The order of the levels of a sum of two powers

In the continuum in three dimensions, H = −∇² + V(r) (ħ = 1, mass ½), with V(r) = r^(3/2) − 15/r. A level's label starts with its number of radial nodes plus one. In what order do the lowest levels come, and how short a proof does each step have?

Bounds are rounded outwards (lower ones down, upper ones up), and each staircase's heights away from the curve that it bounds, sometimes with an extra margin. Gaps between levels come from the printed numbers.

At a fixed energy ε, w = √r times the radial function obeys w″ = Qw in the variable ln r, with Q = (ℓ + ½)² + r²(V − ε). By Sturm's theorem its zeros count the sector's levels below ε, and raising Q can only remove zeros. So a staircase above Q can prove that one level is below ε, and a staircase below Q that the next is above. The table lists consecutive levels from a validated integration, with the running number of states, not counting spin. It then gives the uncertified kinetic energy, the gap to the next level, between the middles of their intervals and relative to the lower one's kinetic energy, a separating ε, and the fewest steps found for the two staircases, with at most 60 each and round radii.

level | E between | states | ⟨T⟩ | gap | ε | steps
1s | −56.16 and −56.15 | 1 | 56.4 | 76% | −26 | 5 + 2
1p | −13.495 and −13.494 | 4 | 14.9 | 1.2% | – | none found
2s | −13.322 and −13.321 | 5 | 15.1 | 57% | −7 | 7 + 3
1d | −4.721 and −4.720 | 10 | 8.18 | 5.7% | – | none found
2p | −4.258 and −4.257 | 13 | 8.74 | 2.7% | – | none found
3s | −4.018 and −4.017 | 14 | 9.06 | 37% | −1.7 | 13 + 3
1f | −0.682 and −0.681 | 21 | 6.53 | 11% | −0.3 | 16 + 32
2d | 0.029 and 0.030 | 26 | 7.19 | 7.3% | – | none found
3p | 0.557 and 0.558 | 29 | 7.76 | – | – | –

Three of these pairs of staircases are written out below. On a step of height ±k², let a be k times its length in ln r. Then y = w′/w becomes k(y + k tanh a)/(k + y tanh a) for +k², and k(y − k tan a)/(k + y tan a) for −k². A finite first step starts w at y = k, and the last step adds a zero if it's entered with y < −k. A wall is an infinitely high step, which starts w at zero or ends the count. Each row gives the radius where a step ends, its height (proved in interval arithmetic), a, the new y and the zeros so far. The proof itself uses unrounded a and y.

For 1s < −26, Q = 0.25 − 15r + 26r² + r^(7/2), and a staircase above Q must give at least one zero:
r | height | a | y | zeros
0.057 | 0.26 | – | 0.5099 | 0
0.13 | −0.52 | 0.5945 | 0.01510 | 0
0.44 | −1.25 | 1.363 | −4.973 | 0
0.86 | 7.17 | 1.794 | 3.221 | 1
∞ | wall | – | – | 1

For 1p > −26, Q = 2.25 − 15r + 26r² + r^(7/2), and a staircase below Q must give no zeros:
r | height | a | y | zeros
2.65 | 0.0992 | – | 0.3150 | 0
∞ | 175.3792 | – | k ≈ 13.24 | 0

For 2s < −7, Q = 0.25 − 15r + 7r² + r^(7/2), and a staircase above Q must give at least two zeros:
r | height | a | y | zeros
0.036 | 0.26 | – | 0.5099 | 0
0.079 | −0.28 | 0.4159 | 0.1938 | 0
0.14 | −0.89 | 0.5398 | −0.3308 | 0
0.5 | −1.71 | 1.665 | 3.678 | 1
1.25 | −5.37 | 2.123 | −4.724 | 1
2.1 | 13.05 | 1.874 | 5.163 | 2
∞ | wall | – | – | 2

For 1d > −7, Q = 6.25 − 15r + 7r² + r^(7/2), and a staircase below Q must give no zeros:
r | height | a | y | zeros
0.45 | 0.978 | – | 0.9889 | 0
1.65 | −0.891 | 1.226 | −0.4190 | 0
∞ | 6.327 | – | k ≈ 2.515 | 0

For 3s < −1.7, Q = 0.25 − 15r + 1.7r² + r^(7/2), and a staircase above Q must give at least three zeros:
r | height | a | y | zeros
0.0245 | 0.3 | – | 0.5477 | 0
0.044 | −0.1 | 0.1852 | 0.3688 | 0
0.072 | −0.4 | 0.3115 | 0.1391 | 0
0.105 | −0.8 | 0.3375 | −0.1657 | 0
0.16 | −1.3 | 0.4803 | −0.8219 | 0
0.46 | −2.1 | 1.530 | 2.814 | 1
0.63 | −6.2 | 0.7831 | 0.1581 | 1
1.15 | −8.3 | 1.734 | 26.54 | 2
1.85 | −13 | 1.714 | −1.031 | 2
2.2 | −8.7 | 0.5111 | −3.339 | 2
2.6 | 1.1 | 0.1752 | −7.049 | 2
3.3 | 34.6 | 1.402 | 29.87 | 3
∞ | wall | – | – | 3

For 1f > −1.7, Q = 12.25 − 15r + 1.7r² + r^(7/2), and a staircase below Q must give no zeros:
r | height | a | y | zeros
0.84 | 1.39 | – | 1.179 | 0
2.4 | −2.3 | 1.592 | −2.039 | 0
∞ | 7.45 | – | k ≈ 2.729 | 0